Twelve impenetrable particles of unequal masses

Point particles of masses 1, 4, 4, 3, 6, 3, 1, 4, 4, 6, 2 and 6 keep that order in a hard box of length 1. H = −Σ(1/mᵢ)∂ᵢ², and ψ vanishes at every contact, so this is a billiard in a 12-simplex. Bound its ground energy E, in units of π².

Bounds are rounded outwards (lower ones down, upper ones up). Percentages come from the printed bounds.

Equal masses m are free fermions with E = 650/m, and adding mass lowers E, so 325/3 ≤ E ≤ 650.

Let s₀, …, s₁₂ be the gaps. Their product φ is positive, and its local energy Hφ/φ, whose minimum is a lower bound (Barta), is 2/(s₀s₁) + 1/(2s₁s₂) + 1/(2s₂s₃) + 2/(3s₃s₄) + 1/(3s₄s₅) + 2/(3s₅s₆) + 2/(s₆s₇) + 1/(2s₇s₈) + 1/(2s₈s₉) + 1/(3s₉s₁₀) + 1/(s₁₀s₁₁) + 1/(3s₁₁s₁₂). Apply AM–GM with the weights (8, 3, 4, 4, 3, 4, 7, 3, 4, 2, 5, 4)/51. The resulting monomial is least at s = (8, 11, 7, 8, 7, 7, 11, 10, 7, 6, 7, 9, 4)/102, so π²E ≥ 8×51³/(4⁴·6⁶·7⁴²·8²⁴·9⁹·10¹⁵·11²²·12¹⁶·16⁸·18³·24⁴)^(1/51), or E ≥ 141.4.

Dropping the kinetic energy of every (k + 1)-th particle turns it into a wall that may stand anywhere. A block between walls costs e/length², and by Hölder the blocks together cost at least (Σ∛e)³. Unequal blocks are triangles and tetrahedra, certified by finite elements. Their e and all cube roots are rounded down.

k | frozen particles | blocks' masses and e | cost
1 | 1, 3, 5, 7, 9, 11 | (4) 1/4; (3) 1/3; (3) 1/3; (4) 1/4; (6) 1/6; (6) 1/6 | (0.629 + 0.693 + 0.693 + 0.629 + 0.550 + 0.550)³ ≥ 52.48
1 | 2, 4, 6, 8, 10, 12 | (1) 1; (4) 1/4; (6) 1/6; (1) 1; (4) 1/4; (2) 1/2 | (1 + 0.629 + 0.550 + 1 + 0.629 + 0.793)³ ≥ 97.39
2 | 1, 4, 7, 10 | (4, 4) 5/4; (6, 3) 1.214; (4, 4) 5/4; (2, 6) 1.555 | (1.077 + 1.066 + 1.077 + 1.158)³ ≥ 83.91
2 | 2, 5, 8, 11 | (1) 1; (4, 3) 1.450; (3, 1) 3.111; (4, 6) 1.031; (6) 1/6 | (1 + 1.131 + 1.459 + 1.010 + 0.550)³ ≥ 136.5
2 | 3, 6, 9, 12 | (1, 4) 2.812; (3, 6) 1.214; (1, 4) 2.812; (6, 2) 1.555 | (1.411 + 1.066 + 1.411 + 1.158)³ ≥ 128.4
3 | 1, 5, 9 | (4, 4, 3) 3.888; (3, 1, 4) 6.515; (6, 2, 6) 3.514 | (1.572 + 1.867 + 1.520)³ ≥ 121.9
3 | 2, 6, 10 | (1) 1; (4, 3, 6) 3.381; (1, 4, 4) 6.327; (2, 6) 1.555 | (1 + 1.500 + 1.849 + 1.158)³ ≥ 167.0
3 | 3, 7, 11 | (1, 4) 2.812; (3, 6, 3) 3.907; (4, 4, 6) 3.062; (6) 1/6 | (1.411 + 1.575 + 1.452 + 0.550)³ ≥ 124.1
3 | 4, 8, 12 | (1, 4, 4) 6.327; (6, 3, 1) 6.090; (4, 6, 2) 4.173 | (1.849 + 1.826 + 1.609)³ ≥ 147.5

Each particle moves in k of its k + 1 rows, so E ≥ 52.48 + 97.39 ≥ 149.8, E ≥ (83.91 + 136.5 + 128.4)/2 ≥ 174.4 and E ≥ (121.9 + 167.0 + 124.1 + 147.5)/3 ≥ 186.8. From above, try Πsᵃ, with a power a for each gap.

gap | adjacent Σ1/m | a | Σ(1/m)/(2a − 1) | mean s
s₀ | 1 | 7/4 | 2/5 | 4.5/50.5 = 0.089
s₁ | 1 + 1/4 = 5/4 | 7/4 | 1/2 | 4.5/50.5 = 0.089
s₂ | 1/4 + 1/4 = 1/2 | 5/4 | 1/3 | 3.5/50.5 = 0.069
s₃ | 1/4 + 1/3 = 7/12 | 3/2 | 7/24 | 4/50.5 = 0.079
s₄ | 1/3 + 1/6 = 1/2 | 5/4 | 1/3 | 3.5/50.5 = 0.069
s₅ | 1/6 + 1/3 = 1/2 | 5/4 | 1/3 | 3.5/50.5 = 0.069
s₆ | 1/3 + 1 = 4/3 | 7/4 | 8/15 | 4.5/50.5 = 0.089
s₇ | 1 + 1/4 = 5/4 | 7/4 | 1/2 | 4.5/50.5 = 0.089
s₈ | 1/4 + 1/4 = 1/2 | 5/4 | 1/3 | 3.5/50.5 = 0.069
s₉ | 1/4 + 1/6 = 5/12 | 5/4 | 5/18 | 3.5/50.5 = 0.069
s₁₀ | 1/6 + 1/2 = 2/3 | 3/2 | 1/3 | 4/50.5 = 0.079
s₁₁ | 1/2 + 1/6 = 2/3 | 3/2 | 1/3 | 4/50.5 = 0.079
s₁₂ | 1/6 | 1 | 1/6 | 3/50.5 = 0.059

With Σ(2a + 1) = 50.5 and the fourth column's sum, Dirichlet's integral gives π²E ≤ 49.5×48.5×(1681/360)/4. A polynomial factor improves on it:

degree | terms | E ≤ | excess over 186.8 | time
0 | 1 | 284.0 | 52% | 6 ms
1 | 13 | 279.5 | 50% | 7 ms
2 | 91 | 257.6 | 38% | 20 ms
3 | 455 | 251.2 | 34% | 0.6 s

So 186.8 ≤ E ≤ 251.2, where the lower bound is that of k = 3. The last trial state has the mean gaps (0.088, 0.093, 0.070, 0.075, 0.070, 0.071, 0.097, 0.095, 0.070, 0.066, 0.077, 0.077, 0.051).